Closing an energy window from both sides: 8 electrons in 6 orbitals of hydrazoic acid with its N1–H bond stretched to 2.35 Å

Hydrazoic acid (HN₃, SMILES N=[N+]=[N-], with its heavy atoms numbered from the left), with its N1–H bond stretched from 1.00 to 2.35 Å. It lies in the xy plane. Bond lengths in Å: N1–N2 1.19. We keep 8 electrons in 6 localized RHF/cc-pVDZ orbitals, and freeze the other 14. Filled in the mean field: 1 = σ(N1–N2), 2 = p(N1) − p(N3) − s(H), 3 = sp(N1), 4 = πz(N1–N2). Empty: 5 = σ*(N1–H), 6 = σ*(N1–N2).

H = Σ h_pq E_pq + ½ Σ (pq|rs)(E_pq E_rs − δ_qr E_ps), where E_pq = a_p†a_q + b_p†b_q, and a and b annihilate up and down electrons. Our bounds are for this finite model, defined by these rounded integrals, with h_pq = h_qp, (pq|rs) = (qp|rs) = (rs|pq) and all others zero. Repulsion integrals under 8 were replaced by their mean field. All energies are in millihartree.
h11 = −5022, h22 = −2841, h33 = −4234, h44 = −3963, h55 = −3096, h66 = −3577, h12 = −8, h13 = −232, h16 = −369, h23 = 46, h25 = 932, h26 = 17, h35 = −59, h36 = −94, h56 = −27
(11|11) = 897, (11|22) = 358, (11|33) = 487, (11|44) = 603, (11|55) = 416, (11|66) = 802, (22|22) = 371, (22|33) = 385, (22|44) = 348, (22|55) = 408, (22|66) = 374, (33|33) = 754, (33|44) = 554, (33|55) = 468, (33|66) = 575, (44|44) = 576, (44|55) = 407, (44|66) = 611, (55|55) = 479, (55|66) = 451, (66|66) = 802
(12|12) = 19, (13|13) = 12, (14|14) = 69, (15|15) = 16, (16|16) = 178, (23|23) = 42, (24|24) = 11, (25|25) = 168, (26|26) = 14, (34|34) = 73, (35|35) = 61, (36|36) = 52, (45|45) = 14, (46|46) = 36, (56|56) = 26
(11|12) = 10, (11|16) = −30, (11|23) = 10, (11|25) = −161, (11|26) = −9, (11|36) = 81, (22|13) = 9, (22|16) = 44, (22|23) = −18, (22|25) = −8, (22|35) = 17, (33|16) = 117, (33|25) = −184, (33|36) = −61, (33|56) = −14, (44|13) = 19, (44|16) = 58, (44|25) = −154, (44|35) = 8, (44|36) = 29, (55|13) = 14, (55|16) = 70, (55|23) = −17, (55|25) = −30, (55|35) = 21, (66|12) = 8, (66|16) = 26, (66|25) = −179, (66|35) = 8, (66|36) = 49
(12|15) = −13, (12|23) = 15, (12|26) = 12, (12|35) = −19, (12|56) = −20, (13|16) = 31, (13|25) = −12, (13|36) = 11, (14|34) = 34, (14|46) = 17, (15|23) = −15, (15|26) = −14, (15|35) = 17, (15|56) = 16, (16|25) = −49, (16|36) = −20, (23|25) = −8, (23|26) = 10, (23|35) = −49, (23|56) = −15, (24|45) = −12, (26|35) = −13, (26|56) = −17, (34|46) = 25, (35|36) = −8, (35|56) = 19

We want a narrow window on the energy E of the lowest singlet. Is the lower bound or the trial state more at fault? The variational 2-RDM (two-electron reduced density matrix) lower bound, or bootstrap, is a semidefinite program. Its unknowns are the one- and two-body moments (expectation values), and it minimizes ⟨H⟩ under conditions that the true state meets. The moments that it finds, the minimizer, need not be those of any state. They can be taken real, and averaged over spin rotations and the changes of orbitals' signs that leave H unchanged. We start with the sum rules ⟨N⟩ = 8, ⟨E_pq N⟩ = 8⟨E_pq⟩ and ⟨S²⟩ = 0, and with ⟨O†O⟩ ≥ 0 for every O that removes two electrons (the P condition), adds two (Q) or moves one (G). At each step we try further conditions, going on to larger ones, up to a limit, if none gains much. We shortlist them by their results, and from that list keep the cheapest that gains at least nine tenths as much as the best. We then try some larger trial states, and take the smallest that would gain more than that condition did. As if full CI were out of reach, we allow at most 89 coefficients.

For orbital 1, say, α1 = a1†a1, β1 = b1†b1, α1′ = 1 − α1, n1 = E11, m1 = 2 − n1, S1 is its spin, and z1, s1 and d1 project on zero, single and double occupation. A configuration lists the number of electrons in each orbital. The upper bound comes from a cheap configuration-interaction (CI) trial state, here CI in the configurations 222200, 202220, 022202, 112211 and 220220, at −19111.894. Its main configurations, with their weights rounded down, are 222200 87.0%, 202220 12.4%, 022202 0.24%, 220220 0.13%, 112211 0.10%. We start from the minimizer's likeliest configuration, and add others, now and later, in order of their gains in perturbation theory. Numbers are computed in floating point unless they are called proved. Proved bounds are rounded outwards. Unproved energies and gains can be off by 1 in their last digit, as we round them so that they add up. Working uses the printed numbers, an expectation value given without working uses the unrounded moments, and a 0 may be a small number rounded.

Step 1. P, Q and G give −19120.904, which leaves a gap of 9.010. We show a few of the moments, rounded, in units of 10⁻⁴. We mostly pick ones that differ a lot from the trial state's, or that a test below depends on.
moment | meaning | trial state | minimizer
m2 | holes in orbital 2 | 2496 | 2731
n5 | electrons in σ*(N1–H) | 2522 | 2802
z4 | πz(N1–N2) empty | 0 | 7
m1m2 | holes in σ(N1–N2) times holes in orbital 2 | 10 | 64
m1n6 | holes in σ(N1–N2) times electrons in σ*(N1–N2) | 109 | 176
S4·S5 | spin correlation of πz(N1–N2) and σ*(N1–H) | 0 | −2
E61² | a pair from σ(N1–N2) to σ*(N1–N2) | −930 | −1190
Against the trial state, the minimizer changes the terms of H that move no electrons by +13.39. Among the others, it saves most on moving a pair from σ(N1–N2) to σ*(N1–N2) (−4.64), then a pair from orbital 2 to σ*(N1–H) (−3.54), then a pair from sp(N1) to σ*(N1–N2) (−3.00).

Erdahl's T1 condition is ⟨O†O + OO†⟩ ≥ 0 for any sum O of products of three annihilators. The three-body terms cancel. T2 is like T1, but for products of a creator followed by two annihilators. The negative eigenvalues of the whole T1 matrix, over spin orbitals, add up to −160 in those units, with most weight on products of the orbitals 156 (21%), 356 (10%), 126 (10%) and 256 (9%). Those of T2 add up to −1377, led by 6†26 (6%), 6†56 (6%), 2†16 (5%) and 6†16 (4%).

To find the numbered tests, we scan thousands of simple inequalities at the minimizer, and pick a few that it breaks, favouring short ones with a large estimated gain.

(1) The spin of πz(N1–N2) can't pair fully with orbital 2 and σ*(N1–H) at once. They have spin j ≤ 1, and its product with a spin ½ is at least −(j + 1)/2. So S4·(S2 + S5) ≥ −s4.
⟨s4 + S2·S4 + S4·S5⟩ = 1 + (−1) + (−2) = −2, which is impossible. The trial state gives 0.

(2) An odd number of electrons in σ(N1–N2), orbital 2 and σ*(N1–N2) leaves a net spin. With Y = m1 − m2 − n6 + 1 and T = S1 + S2 + S6, Y + 2Tz is odd, so its square is at least 1, and averaging over rotations gives 3Y² + 4T² ≥ 3.
⟨Y²⟩ = ⟨1 + 3 m1 − m2 − n6 + 2 z1 + 2 z2 + 2 d6 − 2 m1m2 − 2 m1n6 + 2 m2n6⟩ = 10000 + 3(91) − 2731 − 114 + 2(36) + 2(1347) + 2(52) − 2(64) − 2(176) + 2(69) = 9956
⟨T²⟩ = ⟨¾ s1 + ¾ s2 + ¾ s6 + 2 S1·S2 + 2 S1·S6 + 2 S2·S6⟩ = ¾(19) + ¾(37) + ¾(10) + 2(−12) + 2(−2) + 2(−1) = 19.5
⟨3Y² + 4T² − 3⟩ = 3(9956) + 4(19.5) − 30000 = −54, which is impossible. The trial state gives 0.

T2′ extends T2 by letting each of its two squares add its own single annihilators, on any of the same orbitals, to O. Braces limit O to some orbitals. Three sets in braces give the orbitals for each of O's three factors. Doublet or quartet limits O to that spin. We can ask that a few orbitals have a positive reduced density matrix, with only the electron numbers and spins that the other orbitals can complete. Its higher moments are new unknowns, shared with any other condition on those orbitals.
A condition's cost is its number of Lagrange multipliers: one for an equation or inequality, and r(r + 1)/2 for each spin block with r rows, which makes 2034 for P, Q and G. Its least eigenvalue is that of its matrix at the current minimizer, in the moments' units, with a row for each distinct product of operators. Its gain is the rise in the bound when we add it and solve again. A density matrix has a row for each allowed state. Higher moments are chosen to make the least eigenvalue as large as possible, even where kept conditions share them.
To search for good orbitals for a type of condition, we estimate the gains of many choices, solve with up to three of the most promising, and list the best. Other candidates may just take the orbitals of a numbered test. In all we solve with 13 conditions, and list 7.
condition | cost | least eigenvalue | gain
(1) alone | 1 | – | 0.031
T2′ on {1,4} | 81 | −2.0 | 0.024
density matrix of {2,4,5} | 91 | −0.19 | 0.040
density matrix of {1,2,6} | 91 | −0.46 | 0.212
density matrices of {1,2,6}, {1,3,6} and {1,4,6} | 273 | −0.82 | 0.744
doublet T2 on {1,3,6}†{1,6}{2,5} | 300 | −25 | 0.614
T2′ on {1,2,6}†{2,6}{5,6} | 480 | −16 | 0.550
We keep the density matrices of {1,2,6}, {1,3,6} and {1,4,6}, and the gap falls to 8.266.

We can also lower the upper bound. The trial state has 6 coefficients, one for each spin-adapted configuration, and we try some with more.
trial state | coefficients | fall in energy
CI with no singly occupied orbital (DOCI) | 15 | 1.136
CISD (up to two electrons moved from 222200) | 45 | 4.087
CI with at most two singly occupied orbitals | 75 | 3.869
multireference CISD (up to two electrons moved from 222200, 202220 or 022202) | 84 | 6.261
We move to CI with no singly occupied orbital (DOCI), at −19113.030, and the gap falls to 7.130.

Step 2. The unit is now 10⁻⁵.
moment | meaning | trial state | minimizer
n5 | electrons in σ*(N1–H) | 26460 | 28031
z4 | πz(N1–N2) empty | 37 | 78
n5n6 | electrons in σ*(N1–H) times electrons in σ*(N1–N2) | 187 | 1075
S3·S4 | spin correlation of sp(N1) and πz(N1–N2) | 0 | 23
E61E52 | electrons from σ(N1–N2) to σ*(N1–N2) and from orbital 2 to σ*(N1–H) | 0 | 4898

The negative eigenvalues of T1 add up to −1166, led by 156 (19%), 126 (11%), 256 (10%) and 356 (9%). Those of T2 add up to −12401, led by 6†56 (6%), 6†26 (5%), 5†16 (4%) and 6†16 (4%).

(3) W = S4·S5 − S3·S4 vanishes unless πz(N1–N2) has an unpaired electron. If only orbital 5 has one too, W ≥ −¾, and if only 3 has, W ≥ −¼. If both have, W is 0 in the quartet and ±½√3 in the doublets. So, rounding down, W ≥ −⅞ s4.
⟨⅞ s4 + S4·S5 − S3·S4⟩ = ⅞(46) + (−51) − 23 ≈ −34, which is impossible. The trial state gives 0.

(4) The spin of sp(N1) can couple to πz(N1–N2) only while that holds one electron, and S3·S4 is −¾ in a singlet and ¼ in a triplet. So S3·S4 ≤ ¼ s4.
⟨¼ s4 − S3·S4⟩ = ¼(46) − 23 = −11.5, which is impossible. The trial state gives 0.

We solve with 11 conditions, and list 8.
condition | cost | least eigenvalue | gain
(3) alone | 1 | – | 0.021
(4) for every choice of orbitals | 30 | – | 0.012
(3) for every choice of orbitals | 120 | – | 0.021
doublet T2 on {1,6}†{1,6}{1,2,5} | 253 | −170 | 0.288
T1 on {1,2}{1,6}{2,3,5,6} | 281 | −105 | 0.128
doublet T2 on {1,3,6}†{1,6}{2,5} | 300 | −179 | 0.361
density matrices of {1,3,4}, {2,3,5}, {2,3,6} and {2,4,5} | 364 | −7.2 | 0.198
T2 on {1,3,5,6}†{1,6}{2,5} | 664 | −216 | 0.704
We keep T2 on {1,3,5,6}†{1,6}{2,5}, and the gap falls to 6.426.

trial state | coefficients | fall in energy
the same CI with 112211, 121202 and 211211 added | 20 | 3.292
CISD (up to two electrons moved from 222200) | 45 | 2.951
multireference CISD (up to two electrons moved from 222200 or 202220) | 66 | 5.089
multireference CISD (up to two electrons moved from 222200, 202220 or 022202) | 84 | 5.125
We move to the same CI with 112211, 121202 and 211211 added, at −19116.322, and the gap falls to 3.134.

Step 3.
moment | meaning | trial state | minimizer
m2 | holes in orbital 2 | 25798 | 27184
n5 | electrons in σ*(N1–H) | 26066 | 27744
z4 | πz(N1–N2) empty | 37 | 63
S3·S4 | spin correlation of sp(N1) and πz(N1–N2) | 0 | 15
E52² | a pair from orbital 2 to σ*(N1–H) | −66774 | −67864
Against the trial state, the minimizer changes the terms of H that move no electrons by +6.08. Among the others, it saves most on moving a pair from orbital 2 to σ*(N1–H) (−1.83), then an electron from orbital 2 to sp(N1) (−1.20), then an electron from orbital 2 to σ*(N1–H) (−1.05).

The negative eigenvalues of T1 add up to −701, led by 255 (20%), 355 (11%), 256 (9%) and 166 (9%). Those of T2 add up to −7213, led by 3†25 (4%), 2†25 (4%), 5†16 (4%) and 2†36 (4%).

(5) W = S4·S5 − 3 S3·S4 vanishes unless πz(N1–N2) has an unpaired electron. If only orbital 5 has one too, W ≥ −¾, and if only 3 has, W ≥ −¾. If both have, W is −½ in the quartet and ½ ± ½√13 in the doublets. So, rounding down, W ≥ −(11/8) s4.
⟨(11/8) s4 + S4·S5 − 3 S3·S4⟩ = (11/8)(26) + (−30) − 3(15) ≈ −39, which is impossible. The trial state gives 0.

(6) This tests the amplitude for moving an electron from orbital 2 to σ*(N1–H) with the T2 operators u = b4†a4a5 and v = b4†a2a4, writing (u,v) for ⟨u†v + vu†⟩.
(u,u) = ⟨α4β4′α5 + α4′β4α5′⟩ = ⟨½ m4 − z4 + ⅔ S4·S5⟩ = ½(152) − 63 + ⅔(−30) = −7, which is already impossible
(v,v) = ⟨α2α4β4′ + α2′α4′β4⟩ = ⟨½ m4 − z4 + ⅔ S2·S4⟩ = ½(152) − 63 + ⅔(−8) ≈ 7.7
(u,v) = ⟨a5†a2α4′ − a5†a2β4′⟩ = ⟨−⅙ E52m4 + ⅓ E54E42⟩ = −⅙(−11) + ⅓(62) = 22.5
For O = 2u − v, (O,O) = 4(−7) + 7.7 − 4(22.5) ≈ −110, which is impossible. The trial state gives 0.

We solve with 18 conditions, and list 9. From a long list like this one we also drop some at random, but never the best of all.
condition | cost | least eigenvalue | gain
T2 on {4}†{4}{2,5} | 13 | −23 | 0.045
density matrix of {3,4,5} | 91 | −1.4 | 0.017
(5) for every choice of orbitals | 120 | – | 0.015
doublet T2 on {1,3,6}†{1,6}{2,5} | 300 | 3.1 | 0.000
T2 on {2,4,5} | 423 | −25 | 0.046
density matrix of {2,3,5,6} | 507 | −7.2 | 0.648
T2′ on {1,2,3,5}†{3,6}{5,6} | 819 | −20 | 0.164
T2′ on {2,3,5,6}†{2,3,6}{2,3,5,6} | 2646 | −112 | 0.340
all of T1 | 2695 | −102 | 0.475
The last addition has cut the gain of doublet T2 on {1,3,6}†{1,6}{2,5} from 0.361 to 0.000. We keep the density matrix of {2,3,5,6}, and the gap falls to 2.486.

trial state | coefficients | fall in energy
the same CI with 202211, 211220 and 102221 added | 23 | 1.063
the same CI with 202211, 211220, 102221, 212210, 101222, 221210, 220211 and 122201 added | 28 | 1.667
multireference CISD (up to two electrons moved from 222200 or 202220) | 66 | 1.797
multireference CISD (up to two electrons moved from 222200, 202220 or 022202) | 84 | 1.833
We move to the same CI with 202211, 211220 and 102221 added, at −19117.385, and the gap falls to 1.423.

Step 4.
moment | meaning | trial state | minimizer
m3 | holes in sp(N1) | 465 | 688
n5 | electrons in σ*(N1–H) | 26951 | 27759
z4 | πz(N1–N2) empty | 37 | 62
S4·S5 | spin correlation of πz(N1–N2) and σ*(N1–H) | 0 | −31
E52 | an electron from orbital 2 to σ*(N1–H) | 33 | −1548

The negative eigenvalues of T1 add up to −178, led by 166 (30%), 255 (19%), 256 (11%) and 156 (11%). Those of T2 add up to −3140, led by 5†16 (4%), 6†56 (4%), 5†25 (4%) and 1†15 (4%).

(7) An odd number of electrons in σ*(N1–H) leaves a net spin. With Y = n5 − 1 and T = 2 S4 + S5, Y + 2Tz is odd, so 3Y² + 4T² ≥ 3.
⟨Y²⟩ = ⟨1 − n5 + 2 d5⟩ = 100000 − 27759 + 2(13723) = 99687
⟨T²⟩ = ⟨3 s4 + ¾ s5 + 4 S4·S5⟩ = 3(25) + ¾(313) + 4(−31) ≈ 186
⟨3Y² + 4T² − 3⟩ = 3(99687) + 4(186) − 300000 = −195, which is impossible. The trial state gives 0.

We solve with 8 conditions, and list 5.
condition | cost | least eigenvalue | gain
(7) alone | 1 | – | 0.008
T2′ on {2,4,5} | 606 | −18 | 0.027
density matrices of {1,2,5,6} and {2,3,4,5} | 1014 | −3.9 | 0.458
all of T1 | 2695 | −36 | 0.244
T2′ on {1,2,3,5,6}†{1,2,5}{1,2,5,6} | 4120 | −63 | 0.273
We keep the density matrices of {1,2,5,6} and {2,3,4,5}, and the gap falls to 0.965.

trial state | coefficients | fall in energy
the same CI with 221210, 212210 and 101222 added | 26 | 0.554
the same CI with 221210, 212210, 101222, 220211, 112220, 120221, 201221 and 122201 added | 31 | 0.704
multireference CISD (up to two electrons moved from 222200 or 202220) | 66 | 0.734
CISDT (up to three electrons moved from 222200) | 85 | −1.103
We move to the same CI with 221210, 212210 and 101222 added, at −19117.939, and the gap falls to 0.411.

Step 5.
moment | meaning | trial state | minimizer
m3 | holes in sp(N1) | 550 | 626
z4 | πz(N1–N2) empty | 37 | 45
m4n5 | holes in πz(N1–N2) times electrons in σ*(N1–H) | 44 | 121
E31 | an electron from σ(N1–N2) to sp(N1) | 182 | 233
E34E41 | electrons from πz(N1–N2) to sp(N1) and from σ(N1–N2) to πz(N1–N2) | 0 | −27
Against the trial state, the minimizer changes the terms of H that move no electrons by +1.07. Among the others, it saves most on moving an electron from σ(N1–N2) to sp(N1) (−0.27), then two electrons from σ(N1–N2) and sp(N1) to σ*(N1–H) (−0.23), then an electron from orbital 2 to sp(N1) (−0.15).

The negative eigenvalues of T1 add up to −13, led by 166 (79%), 256 (10%), 366 (5%) and 355 (2%). Those of T2 add up to −1092, led by 3†24 (5%), 3†23 (4%), 4†35 (4%) and 3†35 (4%).

(8) This tests the amplitude for moving an electron from σ(N1–N2) to sp(N1) with the T2′ operators u = b4†b1a4, v = α4′a3 and w = β4′a3.
(u,u) = ⟨β1α4β4′ + β1′α4′β4⟩ = ⟨½ m4 − z4 − ⅔ S1·S4⟩ = ½(102) − 45 − ⅔(2) ≈ 4.7
(v,v) = ⟨α3α4′ + α3′α4′⟩ = ⟨½ m4⟩ = ½(102) = 51
(w,w) = ⟨α3β4′ + α3′β4′⟩ = ⟨½ m4⟩ = ½(102) = 51
(u,v) = ⟨a3†b4†b1a4⟩ = ⟨−⅙ E31m4 + ⅓ E34E41⟩ = −⅙(−16) + ⅓(−27) ≈ −6.3
(u,w) = ⟨−a3†b4†b1a4⟩ = ⟨⅙ E31m4 − ⅓ E34E41⟩ = ⅙(−16) − ⅓(−27) ≈ 6.3
(v,w) = ⟨α4′β4′⟩ = ⟨z4⟩ = 45
For O = 3u + 2v − 2w, (O,O) = 9(4.7) + 4(51) + 4(51) + 12(−6.3) − 12(6.3) − 8(45) ≈ −61, which is impossible. The trial state gives 0.

We solve with 13 conditions, and list 9.
condition | cost | least eigenvalue | gain
(8) with any coefficients | 6 | −3.8 | 0.002
(8) for every choice of orbitals | 120 | – | 0.002
density matrices of {1,2,3}, {1,3,4}, {3,4,6} and {4,5,6} | 364 | −1.3 | 0.045
all of T1 | 2695 | −6.3 | 0.024
T2′ on {1,2,3,5,6}†{1,2,5}{1,2,5,6} | 4120 | −19 | 0.050
T2 on {1,3,4}†{1,2,3,4}{1,2,3,5,6} | 5274 | −14 | 0.017
T2′ on {1,2,3,4}†{1,2,5,6}{2,3,4,6} | 9128 | −28 | 0.068
T2 on {1,3,4,6}†{1,2,3,5}{1,2,3,4,6} | 9346 | −19 | 0.052
T2′ on {1,2,3,5,6} | 10455 | −43 | 0.144
We keep T2′ on {1,2,3,5,6}, and the gap falls to 0.267.

trial state | coefficients | fall in energy
the same CI with 112220, 220211 and 122210 added | 29 | 0.140
the same CI with 112220, 220211, 122210, 120221, 201221, 221201, 011222 and 121220 added | 34 | 0.218
multireference CISD (up to two electrons moved from 222200 or 202220) | 66 | 0.180
multireference CISD (up to two electrons moved from 222200, 202220 or 022202) | 84 | 0.216
We move to the same CI with 112220, 220211, 122210, 120221, 201221, 221201, 011222 and 121220 added, at −19118.157, and the gap falls to 0.049.

We stop here, as the gap is under 0.3.

These five additions cost 12913. Leaving out each addition in turn would lose 0.001, 0.000, 0.017, 0.040 and 0.144. So T2 on {1,3,5,6}†{1,6}{2,5} could now be dropped. For comparison, with the last trial state, P, Q and G would leave 1.376 with all of T1 at a cost of 2695, or 0.038 with all of T2′ at a cost of 30201.

For the conditions that we kept, the Lagrange multipliers write H as a constant plus terms with nonnegative expectation values (a sum-of-squares certificate, too long to print). Rounding them and the trial state, checking in exact arithmetic and rounding the result outwards proves −19118.207 ≤ E ≤ −19118.157.
Evaluating the certificate in the trial state shows where the remaining gap is, rounded so as to add up: 0.014 in P, 0.006 in Q, 0.002 in G, 0.001 in the density matrices of {1,2,6}, {1,3,6} and {1,4,6}, 0.004 in the density matrix of {2,3,5,6}, 0.009 in the density matrices of {1,2,5,6} and {2,3,4,5} and 0.013 in T2′ on {1,2,3,5,6}. The other condition has under 0.001. Full CI, which is affordable here, gives −19118.181, so 0.024 of the gap is the trial state's own error.